Sharing out the kinetic energy in Li₂H₃⁸⁺ as a piece of the simple cubic lattice

Nuclei 1–5, of charges 3, 1, 1, 1, 3, are fixed at (0,1,1), (1,0,0), (1,0,1), (1,1,1) and (2,1,1), in units of 0.8. An electron in ℝ³, at distances r₁, …, r₅ from them, has H = −½Δ − 3/r₁ − 1/r₂ − 1/r₃ − 1/r₄ − 3/r₅ in atomic units. How well do fragments of fewer than 5 nuclei bound its ground energy E from below?

Bounds are rounded outwards (lower ones down, upper ones up). Gaps, and the percentages of them closed, come from the printed bounds.

The point group Cs makes the sites within {1,5} equivalent. The distances are
site | to 1 | to 2 | to 3 | to 4 | to 5
1 | 0 | 1.39 | 1.13 | 0.8 | 1.6
2 | 1.39 | 0 | 0.8 | 1.13 | 1.39
3 | 1.13 | 0.8 | 0 | 0.8 | 1.13
4 | 0.8 | 1.13 | 0.8 | 0 | 0.8

If H is an average of Hamiltonians with charges on fewer sites, E is at least the average of their ground energies, since H's ground state is a trial state for each of these fragments. If each fragment's weight is shared among its images under Cs, it's enough to match the total charges 6 on {1,5}, 1 on {2}, 1 on {3} and 1 on {4}. Single atoms do best with charge 9 each and the weights 2/3, 1/9, 1/9 and 1/9, which gives E ≥ −40.5. For more sites, a search with linear programs picks weights, and charges in steps of 0.5. Beyond pairs it skips some sets of sites, favouring the most spread out. Pairs are certified in spheroidal coordinates, larger fragments by Birman–Schwinger.

With nearest-neighbour pairs:
−½Δ − 7/r₁ − 1/r₄ (sites 0.8 apart) ≥ −25.76, weight 4/7
−½Δ − 7/r₁ − 1.5/r₄ ≥ −26.39, weight 2/7
−½Δ − 7/r₂ − 7/r₃ (sites 0.8 apart) ≥ −34.04, weight 1/7
The charges add up: (4/7)(7) + (2/7)(7) = 6 on {1,5}; (1/7)(7) = 1 on {2}; (1/7)(7) = 1 on {3}; (4/7)(1) + (2/7)(1.5) = 1 on {4}. So E ≥ −(4/7)(25.76) − (2/7)(26.39) − (1/7)(34.04) ≥ −27.13.

With all pairs:
−½Δ − 4.5/r₁ − 4.5/r₃ (sites 1.13 apart) ≥ −14.57, weight 2/9
−½Δ − 4.5/r₁ − 4.5/r₅ (sites 1.6 apart) ≥ −13.04, weight 5/9
−½Δ − 4.5/r₂ − 4.5/r₄ (sites 1.13 apart) ≥ −14.57, weight 2/9
The charges add up: (2/9)(4.5) + (5/9)(9) = 6 on {1,5}; (2/9)(4.5) = 1 on {2}; (2/9)(4.5) = 1 on {3}; (2/9)(4.5) = 1 on {4}. So E ≥ −(2/9)(14.57) − (5/9)(13.04) − (2/9)(14.57) ≥ −13.72.

With triples:
−½Δ − 3/r₁ − 3.5/r₂ − 3/r₄ (sites 1.39, 0.8, 1.13 apart) ≥ −12.28, weight 4/59
−½Δ − 3/r₁ − 3/r₂ − 3/r₅ (sites 1.39, 1.6, 1.39 apart) ≥ −9.40, weight 15/59
−½Δ − 3/r₁ − 2.5/r₃ − 3/r₅ (sites 1.13, 1.6, 1.13 apart) ≥ −9.44, weight 46/295
−½Δ − 3.5/r₁ − 3/r₃ − 3.5/r₅ ≥ −11.80, weight 12/59
−½Δ − 3/r₁ − 2.5/r₄ − 3/r₅ (sites 0.8, 1.6, 0.8 apart) ≥ −11.01, weight 94/295
The charges add up: (4/59)(3) + (15/59)(6) + (46/295)(6) + (12/59)(7) + (94/295)(6) = 6 on {1,5}; (4/59)(3.5) + (15/59)(3) = 1 on {2}; (46/295)(2.5) + (12/59)(3) = 1 on {3}; (4/59)(3) + (94/295)(2.5) = 1 on {4}. So E ≥ −(4/59)(12.28) − (15/59)(9.40) − (46/295)(9.44) − (12/59)(11.80) − (94/295)(11.01) ≥ −10.61.

With quadruples:
−½Δ − 3/r₁ − 2.5/r₂ − 1/r₄ − 3/r₅ (sites 1.39, 0.8, 1.6, 1.13, 1.39, 0.8 apart) ≥ −10.22, weight 2/5
−½Δ − 3/r₁ − 1.5/r₃ − 1/r₄ − 3/r₅ (sites 1.13, 0.8, 1.6, 0.8, 1.13, 0.8 apart) ≥ −9.72, weight 2/5
−½Δ − 3/r₁ − 2/r₃ − 1/r₄ − 3/r₅ ≥ −10.33, weight 1/5
The charges add up: (2/5)(6) + (2/5)(6) + (1/5)(6) = 6 on {1,5}; (2/5)(2.5) = 1 on {2}; (2/5)(1.5) + (1/5)(2) = 1 on {3}; (2/5)(1) + (2/5)(1) + (1/5)(1) = 1 on {4}. So E ≥ −(2/5)(10.22) − (2/5)(9.72) − (1/5)(10.33) ≥ −10.05.

All 5 nuclei together, with 10 Sturmian shells each, give −10.006 ≤ E ≤ −9.923 in 1.0 s. Gaps are measured from −9.923.
fragments | site sets tried | lower | gap/(−E) | previous gap closed | added time
atoms | 4 | −40.5 | 308% | – | –
nearest-neighbour pairs | 3 | −27.13 | 173% | 44% | 0.3 s
all pairs | 7 | −13.72 | 38% | 78% | 0.2 s
triples | 6 | −10.61 | 6.9% | 82% | 10 s
quadruples | 4 | −10.05 | 1.3% | 82% | 20 s
About 13% of the last gap is slack in the fragments' own floors, judging by uncertified energies.

By weight, the chosen pairs are 1.39 apart, against 1.10 over all 10 pairs. Searching again without one pair and its equivalents takes −13.72 to −20.88 for {1,5}, −14.03 for {1,3} and −14.03 for {2,4}. The pair bound lets each fragment choose its own state, with these uncertified moments:
state | ⟨−½Δ⟩ | ⟨1/r⟩ at 1,5 | ⟨1/r⟩ at 2 | ⟨1/r⟩ at 3 | ⟨1/r⟩ at 4
{1,3}, charges 4.5, 4.5 | 8.97 | 2.61 | – | 2.61 | –
{1,5}, charges 4.5, 4.5 | 9.68 | 2.52 | – | – | –
{2,4}, charges 4.5, 4.5 | 8.97 | – | 2.61 | – | 2.61
all 5 | 3.6 | 1.64 | 0.856 | 1.13 | 1.69
On average they pay 9.36 of kinetic energy for 23.1 of attraction, where the real state pays 3.6 for 13.5.

The nuclei repel by at least 26.14, so the −27.13 from nearest-neighbour pairs, unlike the atoms' bound, puts this geometry above −4.5, the energy of Li²⁺ and 4 distant bare nuclei.